How small can Gd⁵⁺ be?

The gadolinium ion Gd⁵⁺ has 59 electrons and a fixed nucleus, with H = Σᵢ(−½∇ᵢ² − 64/rᵢ) + W (continuum, nonrelativistic, atomic units), where W sums 1/rᵢⱼ over 1711 pairs. What do bounds on energies prove about ⟨Σrᵢ⟩, ⟨Σrᵢ²⟩ and ⟨Σ1/rᵢ²⟩ in an exact ground state, of energy E?

Bounds are rounded outwards (lower ones down, upper ones up), as are the two percentages that pin ⟨Σ1/rᵢ²⟩. The gap and percentages come from the printed numbers.

The Hartree–Fock determinant [Xe] 4f⁵ ⁶H° gives E ≤ −10815. So for an observable A and any number t, a lower bound L on H + tA gives, in the ground state, t⟨A⟩ ≥ L − E ≥ L + 10815. Smearing the 59 electrons to Gaussians of width s lowers their repulsion, and their difference from a screening charge (charges q shaped like exp(−r²/a²)) has a positive Coulomb energy. Dropping that square gives Onsager's inequality W ≥ Σᵢu(rᵢ) − D, with u(r) = maxₛ[Σq erf(r/√(a² + s²))/r − 1/(√(2π)s)] and D = ΣΣqq′/√(π(a² + a′²)). That leaves independent electrons, whose lowest levels we add up. At t = 0, (q, a) = (2.3, 0.026), (8.6, 0.084), (19.1, 0.23), (27.8, 0.67) gives D ≤ 4103.25 (the unrounded sum of self-energies near 81.2, 351, 633, 460 and cross terms near 254, 214, 108, 757, 400, 846). At a few radii, with one term for each Gaussian and the smeared electron's self-energy last, adding the terms as rounded:

r | best s | u(r) | screened charge 64 − ru
0.01 | 0.016 | 82 + 113 + 93 + 47 − 25 = 310 | 60.9
0.03 | 0.020 | 62 + 108 + 93 + 47 − 20 = 290 | 55.3
0.1 | 0.041 | 22.9 + 74.8 + 86.9 + 46.4 − 9.7 = 221.3 | 41.9
0.3 | 0.098 | 7.7 + 28.6 + 58.0 + 43.5 − 4.1 = 133.7 | 23.9
1 | 0.31 | 2.30 + 8.60 + 19.10 + 26.26 − 1.29 = 54.97 | 9.0
3 | 1.3 | 0.77 + 2.86 + 6.36 + 9.23 − 0.31 = 18.91 | 7.3

Lower bounds on the filled levels of −½∇² − 64/r + u are 1s² −1751.88, 2s² −284.43, 2p⁶ −271.96, 3s² −65.76, 3p⁶ −60.02, 3d¹⁰ −49.05, 4s² −15.55, 4p⁶ −13.23, 4d¹⁰ −8.99, 5s² −4.42, 5p⁶ −3.73, 4f⁵ −3.67, so E ≥ −6936.47 − 4103.25 ≥ −11040. That gap, 225 or 2.1% of the upper bound's size, gets divided by t, so t can't be small, while a large t distorts the atom.

The virial theorem puts the kinetic energy at T ≤ 11040. Hardy's inequality gives ⟨Σ1/rᵢ²⟩ ≤ 8T ≤ 88320. Filling oscillator shells, 2 × 1.5 + 6 × 2.5 + 12 × 3.5 + 20 × 4.5 + 19 × 5.5 = 254.5, gives ⟨Σrᵢ²⟩ ≥ 254.5²/2T ≥ 2.9. Filling hydrogenic ones gives ⟨Σ1/rᵢ⟩ ≤ 2√((2/2 + 8/8 + 18/18 + 31/32)T) ≤ 419, so ⟨Σrᵢ⟩ ≥ 59²/419 ≥ 8.3. Adding tA to the one-electron potential, and refitting the screening, gives, around the best t:

A | t | L | ⟨A⟩
Σ1/rᵢ² | −0.02 | −11507 | ≤ 34600
Σ1/rᵢ² | −0.05 | −12421 | ≤ 32120
Σ1/rᵢ² | −0.1 | −15434 | ≤ 46190
Σ1/rᵢ² | 0.03 | −10473 | ≥ 11400
Σ1/rᵢ² | 0.07 | −9877 | ≥ 13400
Σ1/rᵢ² | 0.15 | −9004 | ≥ 12073
Σrᵢ | 50 | −9939 | ≥ 17.5
Σrᵢ | 100 | −9002 | ≥ 18.1
Σrᵢ | 200 | −7327 | ≥ 17.4
Σrᵢ² | 50 | −10466 | ≥ 6.9
Σrᵢ² | 100 | −10057 | ≥ 7.5
Σrᵢ² | 200 | −9386 | ≥ 7.1

With the term 100r², (q, a) = (1.6, 0.022), (4.8, 0.061), (11.5, 0.14), (41, 0.36) gives D ≤ 5315.60 and, per electron, the lower bounds 1s² −1718.60, 2s² −251.72, 2p⁶ −239.19, 3s² −33.09, 3p⁶ −27.39, 3d¹⁰ −16.51, 4s² 26.65, 4p⁶ 28.98, 4d¹⁰ 32.91, 4f¹³ 36.47, so H + tA ≥ −4741.01 − 5315.60 ≥ −10057. Hence ⟨Σrᵢ²⟩ ≥ (−10057 + 10815)/100 ≥ 7.5. Compared with t = 0, this filling has 8 more in 4f, with 2 fewer in 5s and 6 fewer in 5p.

With the term 100r, (q, a) = (1.7, 0.023), (5.3, 0.063), (12.6, 0.15), (39.3, 0.36) gives D ≤ 5420.60 and, per electron, the lower bounds 1s² −1711.13, 2s² −239.09, 2p⁶ −227.47, 3s² −13.27, 3p⁶ −8.03, 3d¹⁰ 1.70, 4s² 49.63, 4p⁶ 51.86, 4d¹⁰ 55.66, 4f¹³ 59.62, so H + tA ≥ −3580.90 − 5420.60 ≥ −9002. Hence ⟨Σrᵢ⟩ ≥ (−9002 + 10815)/100 ≥ 18.1.

The term −0.05/r² lowers the effective l of s states to √(¼ − 0.1) − ½ = −0.11. Then (q, a) = (2, 0.021), (7.6, 0.073), (19.5, 0.21), (28.6, 0.66) gives D ≤ 4170.62 and, per electron, the lower bounds 1s² −2289.40, 2s² −336.42, 2p⁶ −283.86, 3s² −76.62, 3p⁶ −62.43, 3d¹⁰ −49.98, 4s² −18.36, 4p⁶ −13.96, 4d¹⁰ −9.36, 5s² −5.00, 4f¹¹ −3.91, so H + tA ≥ −8249.51 − 4170.62 ≥ −12421. Hence ⟨Σ1/rᵢ²⟩ ≤ (−12421 + 10815)/(−0.05) ≤ 32120.

For comparison, per electron in the determinant's (not canonical) orbitals:

subshell | ⟨1/r²⟩ | ⟨r⟩ | ⟨r²⟩
1s | 8077 | 0.0237 | 0.000751
2s | 883 | 0.101 | 0.0119
2p | 295 | 0.0855 | 0.00887
3s | 190 | 0.260 | 0.0770
3p | 63.3 | 0.250 | 0.0721
3d | 36.1 | 0.222 | 0.0576
4s | 45.9 | 0.583 | 0.382
4p | 15.0 | 0.596 | 0.402
4d | 7.70 | 0.629 | 0.456
4f | 3.67 | 0.721 | 0.629
5s | 8.65 | 1.34 | 2.02
5p | 2.69 | 1.46 | 2.38
sum over all 59 | 21121 | 31.1 | 30.4

So ⟨Σ1/rᵢ²⟩, of which 1s supplies 76%, is pinned between 63% and 153% of the determinant's value. The bound on ⟨Σrᵢ⟩ reaches 58% (from T alone, 27%), and that on ⟨Σrᵢ²⟩, of which 5p supplies 47%, reaches 25% (from T alone, 9.5%). Neither gets an upper bound, since for t < 0 the energy is unbounded below.